Bazley's bounds for two electrons on a 3-sphere, with truncated Coulomb repulsion

Two electrons on the surface of a 3-sphere in ℝ⁴ have H = −½(∇₁² + ∇₂²) + V, with V = 10/(0.5 + r) along the chord r, for unit radius. E is the second level of symmetry ³Pᵉ, whose states are functions of r times x₁y₂ − x₂y₁.

Bounds are rounded outwards (lower ones down, upper ones up). Gaps and other percentages come from the printed numbers.

Write the state as f(r) times the free state with orbital momenta 1 and 1. On f, H = 3 + K + V, and means ⟨…⟩ have the weight r⁴(4 − r²)^(3/2) on [0, 2]. Here Krᵏ = ¼k(k + 8) rᵏ − k(k + 3) rᵏ⁻², so Kr² = −10 + 5r² and Kr⁴ = −28r² + 12r⁴. ⟨Krᵏ⟩ = 0 and ⟨r⟩ = μ = (4096/945)/π ≈ 1.379680 give ⟨r²⟩ = 2, ⟨r³⟩ = (24/11)μ, ⟨r⁴⟩ = 14/3, ⟨r⁵⟩ = (768/143)μ, ⟨r⁶⟩ = 12, ⟨r⁷⟩ = (2048/143)μ, ⟨r⁸⟩ = 33 and ⟨r⁹⟩ = (98304/2431)μ.

K has eigenfunctions f₀ = 1, f₁ = 1 − (1/2)r² and f₂ = 1 − (6/5)r² + (3/10)r⁴, at 0, 5 and 12, and ⟨f₁²⟩ = ⟨1 − r² + (1/4)r⁴⟩ = 1 − 2 + 7/6 = 1/6 and ⟨f₂²⟩ = ⟨1 − (12/5)r² + (51/25)r⁴ − (18/25)r⁶ + (9/100)r⁸⟩ = 1 − 24/5 + 238/25 − 216/25 + 297/100 = 1/20. If P projects on the first n, Schwarz's inequality gives Bazley's V ≥ P(PV⁻¹P)⁻¹P. K plus this smaller operator is an n × n matrix with all other levels untouched, so its levels are lower bounds. V⁻¹ = (0.5 + r)/10 needs
⟨f₀|0.5 + r|f₀⟩ = ⟨1/2 + r⟩ = 1/2 + μ
⟨f₀|0.5 + r|f₁⟩ = ⟨1/2 + r − (1/4)r² − (1/2)r³⟩ = 1/2 + μ − 1/2 − (12/11)μ = −(1/11)μ
⟨f₁|0.5 + r|f₁⟩ = ⟨1/2 + r − (1/2)r² − r³ + (1/8)r⁴ + (1/4)r⁵⟩ = 1/12 + (23/143)μ
⟨f₀|0.5 + r|f₂⟩ = ⟨1/2 + r − (3/5)r² − (6/5)r³ + (3/20)r⁴ + (3/10)r⁵⟩ = −(1/143)μ
⟨f₁|0.5 + r|f₂⟩ = ⟨1/2 + r − (17/20)r² − (17/10)r³ + (9/20)r⁴ + (9/10)r⁵ − (3/40)r⁶ − (3/20)r⁷⟩ = −(17/715)μ
⟨f₂|0.5 + r|f₂⟩ = ⟨1/2 + r − (6/5)r² − (12/5)r³ + (51/50)r⁴ + (51/25)r⁵ − (9/25)r⁶ − (18/25)r⁷ + (9/200)r⁸ + (9/100)r⁹⟩ = 1/40 + (2887/60775)μ.
Normalized, V⁻¹ ≈ [[0.1880, −0.03072, −0.004315], [−0.03072, 0.1831, −0.03593], [−0.004315, −0.03593, 0.1811]], which is inverted before rounding.
For n = 2, inverting and adding K gives [[5.470, 0.918], [0.918, 10.614]], with second eigenvalue 8.042 + √(2.572² + 0.918²) ≈ 10.773 < 12, so E − 3 ≥ 10.772.
For n = 3, inverting and adding K gives [[5.488, 0.985, 0.326], [0.985, 10.858, 1.186], [0.326, 1.186, 17.766]], with second eigenvalue 10.817 < 21, so E − 3 ≥ 10.817.

Rayleigh–Ritz in the same functions gives upper bounds. Here are the bounds on E − 3, with gaps relative to V's shift of this level, about 5.83.
n | lower | upper | gap
2 | 10.772 | 11.089 | 5.4%
3 | 10.817 | 10.833 | 0.27%
4 | 10.8236 | 10.8274 | 0.065%
8 | 10.82631 | 10.82643 | 0.0021%
16 | 10.8264148 | 10.8264169 | 3.6×10⁻⁵%
32 | 10.826416743 | 10.826416767 | 4.1×10⁻⁷%
The last step divides the gap by (3.6×10⁻⁵)/(4.1×10⁻⁷) ≈ 88, and 95% of the rest is the lower bound's, measured from the middle of the final enclosure. Inner projections and Rayleigh–Ritz on 12 powers of r, odd ones included (80 ms), give 10.82641676577 ≤ E − 3 ≤ 10.82641676586. Altogether 13.82641676577 ≤ E ≤ 13.82641676586.